A moment bootstrap for the attractive Hubbard model on a chain with four-rings and four sites per cell at n = 1

Spin-½ electrons move on an infinite one-dimensional lattice with sites A, B, C and D in each cell. Each cell's bonds, with the far end's cell offset in brackets, are of four types:
  α: A–D
  β: B–D, C–D
  γ: A–A(1)
  δ: D–D(1)
Coordination numbers are 3 for A, 1 for B and C, and 5 for D.

  H = −Σ_bonds t T_ij + Σ_sites (U/2) q_i²,

with T_ij = Σ_σ (c†_iσ c_jσ + h.c.) and q_i = n_i − 1. Here t = 1 and U = −1. There is n = 1 electron per site, and e is the ground-state energy per site. Which families of operators raise the lower bound on e most?

Bounds on e are rounded outwards (lower ones down, upper ones up). Gaps and percentages come from the rounded bounds.

For any operators O_a, the matrix ⟨O_a† O_b⟩ is positive semidefinite. The expectation values (moments) of a ground state averaged over the symmetries of H, particle–hole included, obey this. So the least energy of all symmetric moments that do, and that have the given density, is a lower bound, which a sum of squares certifies. Sites are named by position, so B1 is site B of cell 1. The equations of motion
  [c↑(A1), H] = −[c↑(A0) + c↑(D1) + c↑(A2)] − (n↓(A1) − ½) c↑(A1),
  [c↑(B0), H] = −(n↓(B0) − ½) c↑(B0) − c↑(D0),
  [c↑(D1), H] = −[c↑(D0) + c↑(A1) + c↑(B1) + c↑(C1) + c↑(D2)] − (n↓(D1) − ½) c↑(D1)
suggest which O to try.

Positive density matrices on single bonds, kept throughout, give e ≥ −2.76247. At that optimum the amplitudes g = ⟨c†_i↑ c_j↑⟩ around site D have Σg² = 5 × 0.4975² ≈ 1.238, above Pauli's limit ⟨n↑⟩(1 − ⟨n↑⟩) = 0.500 × 0.500 ≈ 0.250. Operators are taken from windows: those of radius 0 to 3, counted in bonds, around the sites A0 B0 D0 A1 D1 hold 5, 12, 20 and 28 sites. Taking as O every c_i and c†_i in the largest window gives −1.63817. That optimum has Σg² = 0.161² + 2 × 0.300² + 2 × 0.142² ≈ 0.246. The site is empty, spin up, spin down or doubly occupied with probabilities 0.450, 0.050, 0.050 and 0.450, for which Cauchy–Schwarz allows 0.050(√0.450 + √0.450)² ≈ 0.090, so no state has these moments. Adding b_iσ = (2n_i,−σ − 1)c_iσ gives −1.52129. With windows of radius 0, 1, 2 and 3 this bound is −1.95741, −1.54241, −1.52560 and −1.52129.

Upper bounds come from trial states. Uncorrelated sites, filled at random so as to minimize just the on-site terms, have energy −0.5. A BCS state (on-site pair amplitudes up to 0.30) gives e ≤ −1.47121. Matrix-product states of bond dimension 16, 40 and 100 give e ≤ −1.44057, −1.46823 and −1.47894. A gap is the distance from a lower bound to −1.47894, relative to the energy −0.5 + 1.47894 = 0.97894 gained over the uncorrelated sites.

Each round now tries every remaining family and keeps the best. One-site operators fill the window of radius 1, and the others that of radius 0, which has 5 bonds. Here a pair i, j is a bond; a triple i, j, k is any three connected sites; l is two bonds from i; S is the spin. Adjoints and all spin components are included. The 4-site ρ is the density matrix of the sites A0 D0 A1 D1 and A0 B0 C0 D0. A ground state also has ⟨[H, O]⟩ = 0, which is tried for number-conserving O of low degree whose equation needs no new moments. Each entry is the rise of the rounded lower bound, in percent of the distance 0.04235 from −1.52129 to the upper bound, and 0 stands for anything under 0.05.
family | new moments at first | round 1 | round 2 | round 3 | round 4 | round 5 | round 6
{n_i, n_i², S_i, c†_i c_j} | 93 | 0 | 0 | 0 | 0 | 0 | 0
{c_i c_i, c_i c_j} | 31 | 0 | 0 | 0 | 0 | 0 | 0
q_i c_j | 110 | 6.1 | 2.1 | 1.8 | 6.4 | kept | kept
S_i c_j | 117 | 11.5 | 5.5 | kept | kept | kept | kept
c†_i c_j c_j | 106 | 7.5 | 3.4 | 3.4 | kept | kept | kept
S_i S_j | 16 | 0 | 0 | 0 | 0 | 0 | 0
q_i q_j | 10 | 0 | 0 | 0 | 0 | 0 | 0
{c†_i b_j, b†_i b_j} | 96 | 0 | 0 | 0 | 0 | 0 | 0
c†_i c_j c_k | 554 | 0.3 | 0.4 | 0.3 | 0.9 | 0.9 | 0.9
q_i c_l | 134 | 0.6 | 0.1 | 0.2 | 0.2 | 0.1 | 0.1
S_i c_l | 145 | 0.9 | 0.4 | 0.7 | 0.5 | 0.4 | 0.9
4-site ρ | 516 | 38.2 | kept | kept | kept | kept | kept
⟨[H, O]⟩ = 0 | 0 | 3.5 | 0.4 | 1.9 | 0.9 | 1.1 | kept
Once c†_i c_j c_j is in, the gain from q_i c_j grows from 1.8% to 6.4%. Once S_i c_j is in, the gain from ⟨[H, O]⟩ = 0 grows from 0.4% to 1.9%.

In the ladder each row adds to those above it. The last columns are some uncertified means at one optimum. Sums and limits use their unrounded values.
added | moments | largest matrix | seconds for this solve alone | lower bound | gap | T_ij on α | T_ij on β | T_ij on γ | T_ij on δ | S_i·S_j on δ | Σg² | its Cauchy–Schwarz limit
bonds only | 27 | 4 | <0.1 | −2.76247 | 131% | 1.990 | 1.990 | 1.990 | 1.990 | −0.338 | 1.238 | 0.248
c_i | 48 | 28 | <0.1 | −1.63817 | 16% | 0.642 | 1.199 | 1.138 | 0.568 | −0.037 | 0.246 | 0.090
b_i | 102 | 56 | <0.1 | −1.52129 | 4.3% | 0.601 | 1.208 | 1.133 | 0.525 | −0.118 | 0.240 | 0.244
4-site ρ | 618 | 56 | 0.6 | −1.50513 | 2.7% | 0.605 | 1.187 | 1.131 | 0.544 | −0.069 | 0.236 | 0.244
S_i c_j | 710 | 66 | 1 | −1.50282 | 2.4% | 0.607 | 1.182 | 1.133 | 0.550 | −0.023 | 0.235 | 0.245
c†_i c_j c_j | 807 | 76 | 1 | −1.50139 | 2.3% | 0.607 | 1.184 | 1.135 | 0.548 | −0.024 | 0.236 | 0.246
q_i c_j | 910 | 86 | 0.8 | −1.49870 | 2.0% | 0.610 | 1.189 | 1.136 | 0.543 | −0.026 | 0.237 | 0.246
⟨[H, O]⟩ = 0 | 910 | 86 | 1 | −1.49824 | 2.0% | 0.603 | 1.193 | 1.142 | 0.535 | −0.025 | 0.237 | 0.247
S_i c_l | 1069 | 94 | 1 | −1.49786 | 1.9% | 0.606 | 1.194 | 1.140 | 0.535 | −0.027 | 0.237 | 0.247
all the others at once | 1954 | 138 | 5 | −1.49731 | 1.9% | 0.606 | 1.195 | 1.140 | 0.533 | −0.024 | 0.237 | 0.247
A spin with five neighbours has Σ_j S_i·S_j ≥ −1.75. In the row 'c_i', site D holds a spin with probability 0.100, which allows −0.175, yet the sum is −0.263. The later rows respect this to 0.01 at that site.

From the bound −1.49786 after round 6, leaving out c_i costs 0.26546; b_i costs 0.03295; 4-site ρ costs 0.00474; c†_i c_j c_j costs 0.00308; q_i c_j costs 0.00266; S_i c_j costs 0.00162; ⟨[H, O]⟩ = 0 costs 0.00068; S_i c_l costs 0.00038.

The gap 0.01837 of the best bound splits among the terms of H by the difference of their uncertified means:
term | coefficient per site | mean in the bound | in the best trial state | part of the gap
q_i² on A | −0.125 | 0.59384 | 0.56310 | 0.00384
q_i² on B and C | −0.25 | 0.74525 | 0.71742 | 0.00696
q_i² on D | −0.125 | 0.55579 | 0.55008 | 0.00071
T_ij on α bonds | −0.25 | 0.60584 | 0.60772 | −0.00047
T_ij on β bonds | −0.5 | 1.19475 | 1.20729 | −0.00627
T_ij on γ bonds | −0.25 | 1.14049 | 1.11500 | 0.00637
T_ij on δ bonds | −0.25 | 0.53333 | 0.50446 | 0.00722
These approximate parts add up to 0.01836.

Result: −1.49731 ≤ e ≤ −1.47894, a gap of 1.9%.